Metropolis dynamics of an Ising chain with second-neighbour coupling

Each site of an infinite chain has a spin + or −. A configuration's weight has a factor 2 for each pair of equal neighbours, 2 for each equal pair at distance 2 and 4 for each + spin. Each site flips at the rate min(1, new weight/old weight). Bound the generator's gap Δ in equilibrium.

All bounds are rounded outwards (lower ones down, upper ones up). The percentage width comes from the printed bounds, as does the percentage after “at least”, which is rounded down.

Minus the generator is H = Σhᵢ, where hᵢ flips site i (the dot), and is a projector times the sum g of its two rates:
context | + → − | − → + | g
++·++ | 1/64 | 1 | 65/64
++·+− ++·−+ +−·++ −+·++ | 1/16 | 1 | 17/16
++·−− +−·+− +−·−+ −+·+− −+·−+ −−·++ | 1/4 | 1 | 5/4
+−·−− −+·−− −−·+− −−·−+ | 1 | 1 | 2
−−·−− | 1 | 1/4 | 5/4

Path coupling gives Δ ≥ κ if a one-site difference between two copies always heals faster, by κ, than it spreads. It spreads to a neighbour at the difference of that neighbour's two flip rates. The worst contexts, one for each net rate:
context | healing rate | spreading rates at offsets −2,−1,1,2 | net
+++−·++−− | 17/16 | 3/16, 0, 3/4, 3/4 | −5/8
−−++·++−− | 65/64 | 3/4, 3/16, 3/16, 3/4 | −55/64
+−−−·−−−− | 5/4 | 0, 3/4, 3/4, 3/4 | −1
+−+−·++−− | 17/16 | 3/4, 0, 3/4, 3/4 | −19/16
−−−−·−−−− | 5/4 | 3/4, 3/4, 3/4, 3/4 | −7/4
So it fails.

On 2 free sites (in parentheses) between fixed ones, the slowest blocks of H are
++(++,+−,−+,−−)++: [[2,−1,−1,0], [−64,68,0,−4], [−64,0,68,−4], [0,−64,−64,128]]/64, characteristic polynomial x(16x − 17)(512x² − 1584x + 1057), eigenvalues 0, (99 − √1345)/64, 17/16, (99 + √1345)/64
++(++,+−,−+,−−)+− (and 1 more with this spectrum): [[5,−4,−1,0], [−64,68,0,−4], [−64,0,80,−16], [0,−64,−64,128]]/64, characteristic polynomial x(4096x³ − 17984x² + 24164x − 10249), eigenvalues 0, 0.962, 1.13, 2.30
++(++,+−,−+,−−)−+ (and 2 more with this spectrum): [[2,−1,−1,0], [−16,20,0,−4], [−16,0,20,−4], [0,−16,−16,32]]/16, characteristic polynomial x(4x − 5)(32x² − 108x + 73), eigenvalues 0, (27 − √145)/16, 5/4, (27 + √145)/16
++(++,+−,−+,−−)−− (and 3 more with this spectrum): [[5,−4,−1,0], [−16,20,0,−4], [−16,0,32,−16], [0,−16,−16,32]]/16, characteristic polynomial x(64x³ − 356x² + 581x − 286), eigenvalues 0, 0.956, 1.51, 3.10

On 3 free sites, the slowest blocks of H are
+−(+++,++−,+−+,+−−,−++,−+−,−−+,−−−)−− (and 1 more with this spectrum): [[9,−4,−4,0,−1,0,0,0], [−16,36,0,−16,0,−4,0,0], [−16,0,36,−16,0,0,−4,0], [0,−16,−16,48,0,0,0,−16], [−16,0,0,0,48,−16,−16,0], [0,−16,0,0,−16,48,0,−16], [0,0,−16,0,−16,0,48,−16], [0,0,0,−16,0,−4,−4,24]]/16, characteristic polynomial x(x − 2)(4x − 13)(128x⁵ − 1704x⁴ + 8318x³ − 18285x² + 17870x − 5985), eigenvalues 0, 0.687, 1.71, 2, 2.03, …
−−(+++,++−,+−+,+−−,−++,−+−,−−+,−−−)−−: [[3,−1,−1,0,−1,0,0,0], [−4,12,0,−4,0,−4,0,0], [−4,0,12,−4,0,0,−4,0], [0,−4,−4,12,0,0,0,−4], [−4,0,0,0,12,−4,−4,0], [0,−4,0,0,−4,12,0,−4], [0,0,−4,0,−4,0,12,−4], [0,0,0,−1,0,−1,−1,3]]/4, characteristic polynomial x(4x − 7)(x − 2)²(x − 4)²(4x² − 23x + 12), eigenvalues 0, (23 − √337)/8, 7/4, 2 (×2), 4 (×2), …

A short certificate, checked exactly, is M = 0.5{h₁,h₂} + 0.5{h₂,h₃} + {h₁,h₃} + ΣᵢΣ_P aᵢ(P) g(P) Pᵢ ≥ 0, where h = Σg(P) P, with one projector P for each context:
context | g | a₁, a₂, a₃ | g − Σa
++·++ | 65/64 | 0.25, 0.25, 0.26 | 0.255625
++·+− | 17/16 | 0.2, 0.35, 0.26 | 0.2525
++·−+ | 17/16 | 0.7, −0.4, 0.51 | 0.2525
++·−− | 5/4 | −0.24, 0.25, 0.99 | 0.25
+−·++ | 17/16 | 0.5, −0.4, 0.71 | 0.2525
+−·+− | 5/4 | 0.25, −0.2, 0.95 | 0.25
+−·−+ | 5/4 | 0.35, 0.3, 0.35 | 0.25
+−·−− | 2 | 0.45, 0.25, 1.05 | 0.25
−+·++ | 17/16 | 0.25, 0.35, 0.21 | 0.2525
−+·+− | 5/4 | 0.33, 0.33, 0.34 | 0.25
−+·−+ | 5/4 | 0.95, −0.2, 0.25 | 0.25
−+·−−, −−·+− | 2 | 0.35, 1.05, 0.35 | 0.25
−−·++ | 5/4 | 1, 0.25, −0.25 | 0.25
−−·−+ | 2 | 1, 0.25, 0.5 | 0.25
−−·−− | 5/4 | 0.55, −0.1, 0.55 | 0.25
The anticommutators have total weight 1 at each distance up to 2, as in H², and farther terms commute and have products ≥ 0. So the translates of M add up to at most H² − 0.25H, and Δ ≥ 0.25.

The transfer matrix on ++, +−, −+, −− is [[16,1,0,0], [0,0,8,2], [8,2,0,0], [0,0,4,4]]. From x⁴ − 20x³ + 48x² + 240x − 576 = 0 its top eigenvalue is 16.28, with left vector (1, 0.06572, 0.03493, 0.01070) and right (1, 0.2794, 0.5257, 0.1713). Unrounded, these give P(+++) = 0.94635, P(++−) = 0.01653, P(+−+) = 0.01635, P(+−−) = 0.00133, P(−++) = 0.01653, P(−+−) = 0.00115, P(−−+) = 0.00133, P(−−−) = 0.00043.

Upper bounds. A test function Σₓe^(ikx)uₓ gives Δ ≤ f/S, its Dirichlet form over its variance, per site. Below, [w] is 1 where the string w occurs and 0 elsewhere. For u = spin at k = 0, f sums probability × rate × |change|² over one direction of each move that contributes: +(−→+) 0.01768 × 1 × 4; −(−→+)+ 0.001331 × 1 × 4; +−(−→+)− 0.0003271 × 1 × 4; −−(−→+)−+ 0.00008038 × 1 × 4; −−(−→+)−− 0.00002618 × 1/4 × 4. S is the Fourier sum of the covariances at all distances, and both come from unrounded values. The best few distinct bounds from each length of string, with k the best multiple of π/2 or π/3 for each u:
u | mean | covariance at distance 0, 1, … | k | S | f | Δ ≤
spin | 0.961 | 0.0763, 0.00555, 0.00484 | 0 | 0.09947 | 0.07770 | 0.782
[++] | 0.963 | 0.0357, 0.0192, 0.00298 | 0 | 0.0836 | 0.0681 | 0.815
[+−] | 0.0177 | 0.0174, −0.000313, 0.000755 | 0 | 0.01838 | 0.01676 | 0.912
[+++] | 0.946 | 0.0508, 0.0345, 0.0186 | 0 | 0.166 | 0.139 | 0.838
[++−] | 0.0165 | 0.0163, −0.000273, −0.000273 | 0 | 0.01506 | 0.01453 | 0.965
[++++] | 0.930 | 0.0650, 0.0490, 0.0334, 0.0179 | 0 | 0.274 | 0.235 | 0.858
Optimizing u on 3, 4, 5, 7, 9 sites (4, 8, 16, 64, 256 parameters, 0.7 s) gives Δ ≤ 0.7797, 0.7767, 0.7756, 0.7754, 0.7754 at k = 0.

Lower bounds. Let εₘ be the least nonzero level of m consecutive terms with the worst fixed boundary. Terms more than 2 apart commute, so their products are ≥ 0, and ‖h‖ ≤ 2. Squaring the block and adding its translates, as Knabe did, then gives Δ ≥ (mεₘ − 2² × 2)/(m − 2), which no length below makes positive. More flexibly, a semidefinite program makes Σᵢⱼhᵢhⱼ/(m − |i − j|) − γΣhᵢ/m + Y⊗1 − 1⊗Y ≥ 0 on the block, where Y acts on the excited states of m − 1 terms, within each class of strings that they connect. Over all translates Y cancels and only distant products are missing, so H² ≥ γH and Δ ≥ γ.
m | largest matrix | εₘ ≥ | that boundary | unknowns in Y | γ | seconds
3 | 8 | 0.5803 | −−…−− | 96 | 0.269 | 0.08
4 | 16 | 0.4512 | −−…−− | 448 | 0.545 | 0.2
5 | 32 | 0.4484 | −−…−− | 1920 | 0.720 | 2
6 | 64 | 0.4866 | −−…−− | 7936 | 0.7708 | 99
7 | 128 | 0.5368 | −−…−− | – | not run | 0.1
8 | 256 | 0.5837 | −−…−− | – | not run | 0.5

What mattered at m = 5. Each version of that inequality is limited by a worst block state (uncertified), whose products at distance 0, 1, … add up to about the best γ, in units of its energy. With Y = 0 it has 12, 22, 32, 22, 12% of its energy on successive terms, whereas Y forces equal shares.
version | % of its energy in the leading contexts | products by distance | γ
Y = 0 | −−·−−: 15, ++·−−: 15, −−·++: 15, ++·+−: 8, the rest: 47 | 1.3957, −0.7014, −0.6522, 0.0396, 0.0107 | 0.0923
no products beyond distance 2 | −−·−−: 17, ++·−−: 9, −−·++: 9, +−·−−: 9, the rest: 56 | 1.419, −0.502, −0.541 | 0.375
full | ++·++: 41, ++·+−: 9, −+·++: 9, ++·−−: 6, the rest: 35 | 1.169, −0.270, −0.250, 0.044, 0.027 | 0.720

So 0.7708 ≤ Δ ≤ 0.7754, a width of 0.59% of the upper bound. The level ε₈ ≤ 0.5838, with 4, 10, 17, 19, 19, 17, 10, 4% of its energy on successive terms, lies at least 24% below Δ: the ends put it inside the bulk gap.